Magnetization steps of spins 1/2 on a ring of 17

All 17 sites have spin s = 1/2. H = Σ J Sᵢ·Sⱼ over 17 bonds:
J = 1 on the path 1–2–…–17, 1–17
Bound the lowest energy E(S) of each total spin. With M the total Sᶻ, which M are provably the ground state's in H − hM?

Bounds on E(S) are rounded outwards (lower ones down, upper ones up), and the largest ε is rounded up. Gaps, steps and percentages come from the printed numbers.

The polarized state has E(17/2) = 17×0.25 = 4.25. A magnon Σ uᵢS⁻ᵢ lowers this by ε if εuᵢ = Σⱼ J sⱼ(uᵢ − uⱼ). Here Σⱼ J sⱼ is 1 on every site, which leads to ε(ε⁸ − (17/2)ε⁷ + (119/4)ε⁶ − (221/4)ε⁵ + (935/16)ε⁴ − (561/16)ε³ + (357/32)ε² − (51/32)ε + 17/256)² = 0. The largest ε is just under 1.983 (2-fold). Magnons are bosons whose hard cores and SᶻSᶻ repulsion (J > 0) only raise the energy, so E(17/2 − k) ≥ 4.25 − 1.983k, and ε is the saturation field.

For S = 5/2, split H − 2M into solvable pieces and their symmetry images, whose minima add up to a lower bound. S(A) sums the spins on the sites A, and a ⊗ b → c gives the sizes of two spins and of their sum. M′ is a piece's own M:
  S₁·S₂ − M′ is least at 1/2 ⊗ 1/2 → 0: −0.75 − 1×0 = −0.75 [17 images]
The pieces' fields total 2×1 = 2 on every site. The sum is −17×0.75 = −12.75, so at M = S, E(S) ≥ −12.75 + 2S.

A moment bound minimizes ⟨H⟩ requiring only ⟨O†O⟩ ≥ 0 for spin polynomials O of a given degree (at degree 3, scalars and vectors on connected sites), and that S² acts as S(S+1) in the moments used. From degree 2 it also uses two facts about a sector's lowest state: ⟨[H, Sᵢ·Sⱼ×Sₖ]⟩ = 0, and ⟨[O, [H, O]]⟩ ≥ 0 for O = Σ c Sᵢ·Sⱼ. At S = 5/2 the sizes are 8 (<0.1 s), 260 (0.4 s) and 326 (0.6 s) moments. Certified bounds on E(S), with the pieces retuned for each S:
S | multiplets | magnons ≥ | pieces ≥ | degree 1 ≥ | degree 2 ≥ | degree 3 ≥ | trial ≤
15/2 | 16 | 2.267 | 2.250 | −5.097 | 2.263 | 2.267 | 2.268
13/2 | 119 | 0.284 | 0.250 | −6.847 | 0.103 | 0.234 | 0.322
11/2 | 544 | −1.699 | −1.750 | −8.363 | −1.816 | −1.684 | −1.539
9/2 | 1700 | −3.682 | −3.750 | −9.646 | −3.579 | −3.449 | −3.261
7/2 | 3808 | −5.665 | −5.750 | −10.696 | −5.134 | −4.983 | −4.782
5/2 | 6188 | −7.648 | −7.750 | −11.513 | −6.362 | −6.221 | −6.033
3/2 | 7072 | −9.631 | −8.500 | −12.096 | −7.163 | −7.080 | −6.941
1/2 | 4862 | −11.614 | −8.500 | −12.446 | −7.513 | −7.493 | −7.433

Relative to the spectrum's width, about 4.25 + 7.433 = 11.683, the worst gaps to the trial energies are 36% for magnons (at S = 1/2), 15% for pieces (at S = 5/2), 63% for degree 1 (at S = 15/2), 3.0% for degree 2 (at S = 7/2) and 1.7% for degree 3 (at S = 7/2).

M = S is lowest wherever its trial energy − hS is below the lower bound − hS′ of every other spin S′. That proves these steps below saturation:
  M = 1/2 between h = 0 and −7.08 + 7.433 = 0.353
  M = 3/2 between h = −6.941 + 7.493 = 0.552 and −6.221 + 6.941 = 0.72
  M = 5/2 between h = −6.033 + 7.08 = 1.047 and −4.983 + 6.033 = 1.05
The widest of these, at 1/17 of the full M, spans 18% of the saturation field. The table leaves M = 7/2, 9/2, 11/2, 13/2 and 15/2 undecided.